Envelope bounds from Coulomb and oscillator tangents

(a) A particle in three dimensions has H = −∇² + V with V = ln(r + 2)/2 + 4 ln(r² + 2) (ħ²/2m = 1). E(n, ℓ) is the level with n radial nodes and angular momentum ℓ. Enclose E(0, 0), E(0, 2) and E(0, 8).
(b) As in (a), with V = ln(r + 2) + 4 ln(r² + 2).
(c) As in (a), with V = 4 ln(r + 2) + 4 ln(r² + 2).

Bounds are rounded outwards (lower ones down, upper ones up). Percentage gaps come from the rounded numbers as printed.

(a) Here V′ = 1/(2(r + 2)) + 8r/(r² + 2), and
  (r²V′)′ = 8r²(r² + 6)/(r² + 2)² + r(r + 4)/(2(r + 2)²) ≥ 0
  (V′/r)′ = −16r/(r² + 2)² − (r + 1)/(r²(r + 2)²) ≤ 0
So V is convex in −1/r and concave in r². It lies above each tangent A − Z/r, with levels A − Z²/(2n + 2ℓ + 2)², and below each tangent B + ω²r², with levels B + ω(4n + 2ℓ + 3).

E(0, 0). The best Coulomb contact solves r³V′ = 2, near r = 0.901. At r = 5/6, Z = r²V′ = 36425/19788 and A = V + rV′ = 7285/3298 + 4 ln(97/36) + ln(17/6)/2, so E ≥ 7285/3298 + 4 ln(97/36) + ln(17/6)/2 − (36425/39576)² > 5.84. For the oscillator r³V′ = 9/2 near 1.15. At r = 5/4, ω² = V′/(2r) = 4388/3705 and B = V − rV′/2 = −5485/2964 + 4 ln(57/16) + ln(13/4)/2, so E ≤ −5485/2964 + 4 ln(57/16) + ln(13/4)/2 + 3√(4388/3705) < 7.09.

E(0, 2). The best Coulomb contact solves r³V′ = 18, near r = 1.85. At r = 9/5, Z = r²V′ = 232227/24890 and A = V + rV′ = 25803/4978 + 4 ln(131/25) + ln(19/5)/2, so E ≥ 25803/4978 + 4 ln(131/25) + ln(19/5)/2 − (77409/49780)² > 10.05. For the oscillator r³V′ = 49/2 near 2.07. At r = 2, ω² = V′/(2r) = 67/96 and B = V − rV′/2 = −67/24 + 4 ln 6 + (1/2) ln 4, so E ≤ −67/24 + 4 ln 6 + (1/2) ln 4 + 7√(67/96) < 10.92.

E(0, 8). The best Coulomb contact solves r³V′ = 162, near r = 4.60. At r = 9/2, Z = r²V′ = 158841/4628 and A = V + rV′ = 17649/2314 + 4 ln(89/4) + ln(13/2)/2, so E ≥ 17649/2314 + 4 ln(89/4) + ln(13/2)/2 − (17649/9256)² > 17.33. For the oscillator r³V′ = 361/2 near 4.83. At r = 5, ω² = V′/(2r) = 587/3780 and B = V − rV′/2 = −2935/756 + 4 ln 27 + (1/2) ln 7, so E ≤ −2935/756 + 4 ln 27 + (1/2) ln 7 + 19√(587/3780) < 17.77.

The bounds, and their gap as a share of the state's kinetic energy, are
level | lower | upper | numerical (uncertified) | kinetic energy (uncertified) | gap
E(0, 0) | 5.84 | 7.09 | 6.859 | 1.54 | 81%
E(0, 2) | 10.05 | 10.92 | 10.624 | 2.71 | 32%
E(0, 8) | 17.33 | 17.77 | 17.543 | 3.83 | 11%

(b) Here V′ = 1/(r + 2) + 8r/(r² + 2), and
  (r²V′)′ = 8r²(r² + 6)/(r² + 2)² + r(r + 4)/(r + 2)² ≥ 0
  (V′/r)′ = −16r/(r² + 2)² − 2(r + 1)/(r²(r + 2)²) ≤ 0
So V is convex in −1/r and concave in r².

E(0, 0). The best Coulomb contact solves r³V′ = 2, near r = 0.885. At r = 5/6, Z = r²V′ = 6475/3298 and A = V + rV′ = 3885/1649 + 4 ln(97/36) + ln(17/6), so E ≥ 3885/1649 + 4 ln(97/36) + ln(17/6) − (6475/6596)² > 6.39. For the oscillator r³V′ = 9/2 near 1.13. At r = 5/4, ω² = V′/(2r) = 4616/3705 and B = V − rV′/2 = −2885/1482 + 4 ln(57/16) + ln(13/4), so E ≤ −2885/1482 + 4 ln(57/16) + ln(13/4) + 3√(4616/3705) < 7.67.

E(0, 2). The best Coulomb contact solves r³V′ = 18, near r = 1.82. At r = 7/4, Z = r²V′ = 15043/1620 and A = V + rV′ = 2149/405 + 4 ln(81/16) + ln(15/4), so E ≥ 2149/405 + 4 ln(81/16) + ln(15/4) − (15043/9720)² > 10.72. For the oscillator r³V′ = 49/2 near 2.04. At r = 2, ω² = V′/(2r) = 35/48 and B = V − rV′/2 = −35/12 + 4 ln 6 + ln 4, so E ≤ −35/12 + 4 ln 6 + ln 4 + 7√(35/48) < 11.62.

E(0, 8). The best Coulomb contact solves r³V′ = 162, near r = 4.51. At r = 9/2, Z = r²V′ = 83025/2314 and A = V + rV′ = 9225/1157 + 4 ln(89/4) + ln(13/2), so E ≥ 9225/1157 + 4 ln(89/4) + ln(13/2) − (9225/4628)² > 18.28. For the oscillator r³V′ = 361/2 near 4.74. At r = 5, ω² = V′/(2r) = 307/1890 and B = V − rV′/2 = −1535/378 + 4 ln 27 + ln 7, so E ≤ −1535/378 + 4 ln 27 + ln 7 + 19√(307/1890) < 18.73.

The bounds, and their gap as a share of the state's kinetic energy, are
level | lower | upper | numerical (uncertified) | kinetic energy (uncertified) | gap
E(0, 0) | 6.39 | 7.67 | 7.418 | 1.59 | 81%
E(0, 2) | 10.72 | 11.62 | 11.315 | 2.80 | 32%
E(0, 8) | 18.28 | 18.73 | 18.493 | 3.98 | 11%

(c) Here V′ = 4/(r + 2) + 8r/(r² + 2), and
  (r²V′)′ = 8r²(r² + 6)/(r² + 2)² + 4r(r + 4)/(r + 2)² ≥ 0
  (V′/r)′ = −16r/(r² + 2)² − 8(r + 1)/(r²(r + 2)²) ≤ 0
So V is convex in −1/r and concave in r².

E(0, 0). The best Coulomb contact solves r³V′ = 2, near r = 0.803. At r = 3/4, Z = r²V′ = 963/451 and A = V + rV′ = 1284/451 + 4 ln(11/4) + 4 ln(41/16), so E ≥ 1284/451 + 4 ln(11/4) + 4 ln(41/16) − (963/902)² > 9.51. For the oscillator r³V′ = 9/2 near 1.04. At r = 1, ω² = V′/(2r) = 2 and B = V − rV′/2 = 8 ln 3 − 2, so E ≤ 8 ln 3 − 2 + 3√2 < 11.04.

E(0, 2). The best Coulomb contact solves r³V′ = 18, near r = 1.67. At r = 5/3, Z = r²V′ = 5100/473 and A = V + rV′ = 3060/473 + 4 ln(11/3) + 4 ln(43/9), so E ≥ 3060/473 + 4 ln(11/3) + 4 ln(43/9) − (850/473)² > 14.69. For the oscillator r³V′ = 49/2 near 1.87. At r = 2, ω² = V′/(2r) = 11/12 and B = V − rV′/2 = −11/3 + 4 ln 4 + 4 ln 6, so E ≤ −11/3 + 4 ln 4 + 4 ln 6 + 7√(11/12) < 15.75.

E(0, 8). The best Coulomb contact solves r³V′ = 162, near r = 4.06. At r = 4, Z = r²V′ = 352/9 and A = V + rV′ = 88/9 + 4 ln 18 + 4 ln 6, so E ≥ 88/9 + 4 ln 18 + 4 ln 6 − (176/81)² > 23.78. For the oscillator r³V′ = 361/2 near 4.26. At r = 9/2, ω² = V′/(2r) = 2584/10413 and B = V − rV′/2 = −5814/1157 + 4 ln(13/2) + 4 ln(89/4), so E ≤ −5814/1157 + 4 ln(13/2) + 4 ln(89/4) + 19√(2584/10413) < 24.34.

The bounds, and their gap as a share of the state's kinetic energy, are
level | lower | upper | numerical (uncertified) | kinetic energy (uncertified) | gap
E(0, 0) | 9.51 | 11.04 | 10.720 | 1.91 | 80%
E(0, 2) | 14.69 | 15.75 | 15.385 | 3.34 | 32%
E(0, 8) | 23.78 | 24.34 | 24.059 | 4.91 | 11%